When does the finite-range well r(1 − r³) first bind in two dimensions, |m| = 1? Pointwise and averaged bounds

Take H = −∇² − g v(r) (ħ = 1, mass ½) in the continuum in two dimensions, with v(r) = r(1 − r³) for r < 1 and v = 0 beyond. Bound states with |m| = 1 appear at g = g₁, g₂, …. Write the radial function at zero energy as r f, and bound g₁ by iterating from f₀ = 1. Compare the start 1 − r²/2, and the case of |m| = 2.

Bounds are rounded outwards (lower ones down, upper ones up), and Temple's parameter ρ is rounded down. Errors and gaps come from the printed numbers.

Let h = Gf be the bounded solution of −h″ − 3h′/r = v f on r ≤ 1 with h′(1) = −2h(1), which joins on to the radial function 1/r outside. G has a positive kernel and eigenvalues 1/gⱼ, so g₁ lies between the extremes of f/Gf for any positive f (Collatz–Wielandt). Put fₙ₊₁ = Gfₙ.

v f₀ = r − r⁴
f₁ = 1/12 − r³/15 + r⁶/48
f₀/f₁ has its minimum 1/(1/12) = 12 at r = 0, and has its maximum 1/(3/80) = 80/3 ≈ 26.667 at r = 1. Indeed f₀ − 12f₁ = r³(16 − 5r³)/20 ≥ 0.
v f₁ = r/12 − 3r⁴/20 + 7r⁷/80 − r¹⁰/48
f₂ = 31/5760 − r³/180 + r⁶/320 − 7r⁹/7920 + r¹²/8064
f₁/f₂ has its minimum (1/12)/(31/5760) = 480/31 ≈ 15.484 at r = 0, and has its maximum (3/80)/(27/12320) = 154/9 ≈ 17.111 at r = 1.
v f₂ = 31r/5760 − 7r⁴/640 + 5r⁷/576 − 127r¹⁰/31680 + 149r¹³/147840 − r¹⁶/8064
f₃ = 26417/79833600 − 31r³/86400 + 7r⁶/30720 − 5r⁹/57024 + 127r¹²/5322240 − 149r¹⁵/37699200 + r¹⁸/2903040
f₂/f₃ has its minimum (31/5760)/(26417/79833600) = 429660/26417 ≈ 16.265 at r = 0, and has its maximum (27/12320)/(1269/9574400) = 5440/329 ≈ 16.535 at r = 1. Then f₄ is found in the same way, but not written out.

G is symmetric, so aᵢ₊ⱼ = ∫₀¹ r³ v fᵢ fⱼ dr depends only on i + j, and each aₖ/aₖ₊₁ is a Rayleigh quotient above g₁.
a₀ = 1/5 − 1/8 = 3/40 = 0.075
a₁ = 1/60 − 3/160 + 7/880 − 1/672 = 27/6160 ≈ 0.004383117, a₀/a₁ = 154/9 ≈ 17.11111
a₂ = 31/28800 − 7/5120 + 5/6336 − 127/443520 + 149/2513280 − 1/161280 = 1269/4787200 ≈ 0.0002650819, a₁/a₂ = 5440/329 ≈ 16.53495
a₃ ≈ 0.00001610605, a₂/a₃ = 983710/59769 ≈ 16.45853
a₄ ≈ 9.792787×10⁻⁷, a₃/a₄ ≈ 16.44685

Temple's inequality needs a number ρ ≤ g₂. Here Tr G = ∫₀¹ r v dr/2 = 1/12 ≈ 0.083333, so g₁ ≤ a₁/a₂ ≤ 16.54 gives g₂ ≥ 1/(1/12 − 1/16.54) ≥ 43.7. With ρ = 43.7, g₁ ≥ (ρaₖ₊₁ − aₖ)/(ρaₖ₊₂ − aₖ₊₁) if the numerator is positive, and k = 0 gives about 0.116542/0.00720096. The row for fₙ gives the extremes of fₙ₋₁/fₙ, and then Temple's lower and Rayleigh's upper bound from the unrounded moments up to a₂ₙ, each pair with its relative gap.

iterate | least ratio | greatest | gap/g₁ | Temple | Rayleigh | gap/g₁
f₁ | 12.0 | 26.7 | 89% | 16.18 | 16.535 | 2.2%
f₂ | 15.48 | 17.12 | 10% | 16.4397 | 16.4469 | 0.044%
f₃ | 16.26 | 16.535 | 1.7% | 16.44449 | 16.444681 | 0.0012%
f₄ | 16.413 | 16.459 | 0.28% | 16.4446180 | 16.4446230 | 0.000030%

A validated node count gives 16.44462135 < g₁ < 16.44462136, and g₂ ≈ 100.7. Measured from the middle of that interval, the last step divided the least ratio's error by 5.8 and Rayleigh's by 36. Knowing g₂ ≥ 100 would raise Temple's bound at f₂ to 16.444546, and cut its error from 0.030% to 0.00046%.

Starting instead from f₀ = 1 − r²/2:
v f₀ = r − r³/2 − r⁴ + r⁶/2
f₁ = 31/480 − r³/15 + r⁵/70 + r⁶/48 − r⁸/160
f₀/f₁ has an interior minimum just above 15.1 at r ≈ 0.35, and has its maximum (1/2)/(3/112) = 56/3 ≈ 18.667 at r = 1.
v f₁ = 31r/480 − 21r⁴/160 + r⁶/70 + 7r⁷/80 − 23r⁹/1120 − r¹⁰/48 + r¹²/160
f₂ = 355/88704 − 31r³/7200 + 7r⁶/2560 − r⁸/5600 − 7r⁹/7920 + 23r¹¹/160160 + r¹²/8064 − r¹⁴/35840
f₁/f₂ has its minimum (31/480)/(355/88704) = 28644/1775 ≈ 16.137 at r = 0, and has its maximum (3/112)/(41211/25625600) = 228800/13737 ≈ 16.656 at r = 1.
a₀ = 1/5 − 1/7 − 1/8 + 1/36 + 1/10 − 1/48 = 197/5040 ≈ 0.03908730
a₁ = 136483/57657600 ≈ 0.002367129, a₀/a₁ = 2253680/136483 ≈ 16.51253
a₂ ≈ 0.00014386003, a₁/a₂ ≈ 16.45439
So a₁/a₂ gives g₁ ≤ 16.4544, an error of 0.059% instead of 0.55%, and f₁/f₂ lies between 16.13 and 16.66, a gap of 3.2% instead of 10%.

For |m| = 2, the radial function is r²f, −h″ − 5h′/r = v f with h′(1) = −4h(1), and aᵢ₊ⱼ = ∫₀¹ r⁵ v fᵢ fⱼ dr. From f₀ = 1:
v f₀ = r − r⁴
f₁ = 1/24 − r³/21 + r⁶/60
f₀/f₁ has its minimum 1/(1/24) = 24 at r = 0, and has its maximum 1/(3/280) = 280/3 ≈ 93.333 at r = 1. Indeed f₀ − 24f₁ = 2r³(20 − 7r³)/35 ≥ 0.
v f₁ = r/24 − 5r⁴/56 + 9r⁷/140 − r¹⁰/60
f₂ = 1/840 − r³/504 + r⁶/672 − r⁹/1820 + r¹²/11520
f₁/f₂ has its minimum (1/24)/(1/840) = 35 at r = 0, and has its maximum (3/280)/(27/116480) = 416/9 ≈ 46.222 at r = 1.
a₀ = 1/7 − 1/10 = 3/70 ≈ 0.04285714
a₁ = 1/168 − 1/112 + 9/1820 − 1/960 = 27/29120 ≈ 0.0009271978, a₀/a₁ = 416/9 ≈ 46.22222
a₂ = 1/5880 − 1/3150 + 1/3744 − 89/698880 + 667/19918080 − 1/253440 = 18657/852051200 ≈ 0.00002189657, a₁/a₂ = 29260/691 ≈ 42.34443
a₃ ≈ 5.268962×10⁻⁷, a₂/a₃ = 276400/6651 ≈ 41.55766
a₄ ≈ 1.273768×10⁻⁸, a₃/a₄ ≈ 41.36516
Tr G = 1/24 ≈ 0.041667 and g₁ ≤ a₁/a₂ ≤ 42.35 allow ρ = 55.3. Temple's quotient at f₂ is about (7.24079×10⁻⁶)/(1.77497×10⁻⁷), so the moments give 40.79 ≤ g₁ ≤ 41.366, while f₁/f₂ lies between 35.0 and 46.3. These gaps are 1.4% and 27% of the node count's g₁ ≈ 41.30.